A nuclear rotor with two frozen quasiparticles at spin 31: bounds from sums of squares

A rigid core with rotational constants a_k = 1, 3, 6 carries a fixed angular momentum j = (11/2, 0, 11/2). Its energy is Σ a_k (S_k − j_k)², less the constant 211.75. On the 63 states of S = 31, with [S_x, S_y] = iS_z,
H = S_x² + 3 S_y² + 6 S_z² − 11 S_x − 66 S_z.
Bound the lowest eigenvalue E.

Bounds are rounded outwards (lower ones down, upper ones up). Gaps and percentages come from the printed numbers, unless stated otherwise.

A coherent state along the unit vector n has ⟨S_x²⟩ = 945.5 n_x² + 15.5, so ⟨H⟩ = 945.5 n_x² + 2836.5 n_y² + 5673 n_z² − 341 n_x − 2046 n_z + 155. At n = (√0.9559, 0, 0.21), E ≤ 545.93. At the unrounded minimum the curvatures of ⟨H⟩/S are 133.25 and 302.96, so harmonic fluctuations would lower its 545.918 by (√302.96 − √133.25)²/4, to 537.326 (uncertified). With m the projection on the unrounded best n, the states m = 30 and 29 lie 218 and 430 above m = 31, and |⟨31|H|29⟩| ≈ 60.5. Mixing m ≥ 29 gives E ≤ 537.557, m ≥ 27 gives E ≤ 537.067 and m ≥ 23 gives E ≤ 537.037.

Berezin–Lieb. H is an integral over coherent-state projectors, which resolve the identity, of a function found by S_x → 32 n_x and S_x² → 32·32.5 n_x² − 16. So E is at least that function's minimum on the sphere. The function is 1040 n_x² + 3120 n_y² + 6240 n_z² − 352 n_x − 2112 n_z − 160. Adding −863.2 (n² − 1) and completing squares, E ≥ −160 + 863.2 − 176²/176.8 − 1056²/5376.8 ≥ 320.59.

Real squares. Adding −0.82 times the Casimir S_x² + S_y² + S_z² = 992 gives H − 813.44 = 0.18 S_x² + 2.18 S_y² + 5.18 S_z² − 11 S_x − 66 S_z. Completing each square, E ≥ 813.44 − 5.5²/0.18 − 33²/5.18 ≥ 435.15. Equality would need the sharp values S_x ≈ 30.6, S_y = 0 and S_z ≈ 6.37, against ΔS_y ΔS_z ≥ |⟨S_x⟩|/2 ≈ 15.3.

Complex squares are positive too, and bring in the commutators:
A = 0.1272 S_x + 0.02 iS_y − 3.85, A†A = 0.01617984 S_x² + 0.0004 S_y² − 0.97944 S_x − 0.002544 S_z + 14.8225,
B = 5.1272 S_z − 3.3 iS_y − 32.99, B†B = 10.89 S_y² + 26.28817984 S_z² − 16.91976 S_x − 338.292656 S_z + 1088.3401.
With −0.8728 times the Casimir,
H − 865.8176 = 0.1272 S_x² + 2.1272 S_y² + 5.1272 S_z² − 11 S_x − 66 S_z = A†A/0.1272 + B†B/5.1272 + r S_y² − 3.85²/0.1272 − 32.99²/5.1272,
where r = 2.1272 − 0.02²/0.1272 − 3.3²/5.1272 ≈ 8.9×10⁻⁵ > 0. So E ≥ 865.8176 − 3.85²/0.1272 − 32.99²/5.1272 ≥ 537.020.

Diagonalization gives E ≤ 537.03649, which is about 8.88 below the best coherent state's 545.918. Gaps are shares of that 8.88. The harmonic estimate is too high by 3.3%. The best sums of squares of polynomials of degree d in the spin give these bounds, beside the (uncertified) moments of their dual solutions. Each row has its own certificate, which isn't printed, so d = 1 can beat the rounded squares above.
d | operators | E ≥ | gap | ⟨S_x²⟩ | ⟨S_y²⟩ | ⟨S_z²⟩ | ⟨S_x⟩ | ⟨S_z⟩ | time
1 | 4 | 537.02395 | 0.14% | 917.33 | 23.52 | 51.15 | 30.28 | 6.43 | 20 ms
2 | 9 | 537.03648 | 0.00011% | 917.34 | 23.50 | 51.16 | 30.28 | 6.43 | 60 ms
exact | – | 537.03648 | – | 917.34 | 23.50 | 51.16 | 30.28 | 6.43 | –

For other spins, with the linear terms multiplied by S/31, the energy, that scale and each method's gap are below. The row S = 31 uses the figures above, and the others unrounded ones.
S | E ≤ | scale | Berezin–Lieb | real squares | d = 1 | d = 2
15/2 | 54.65 | 2.24 | 2451% | 1092% | 162% | 0.36%
31/2 | 166.00 | 4.50 | 2445% | 1131% | 0.17% | ≤0.01%
31 | 537.04 | 8.88 | 2437% | 1147% | 0.14% | 0.00011%
62 | 1893.72 | 17.7 | 2432% | 1155% | 0.084% | ≤0.01%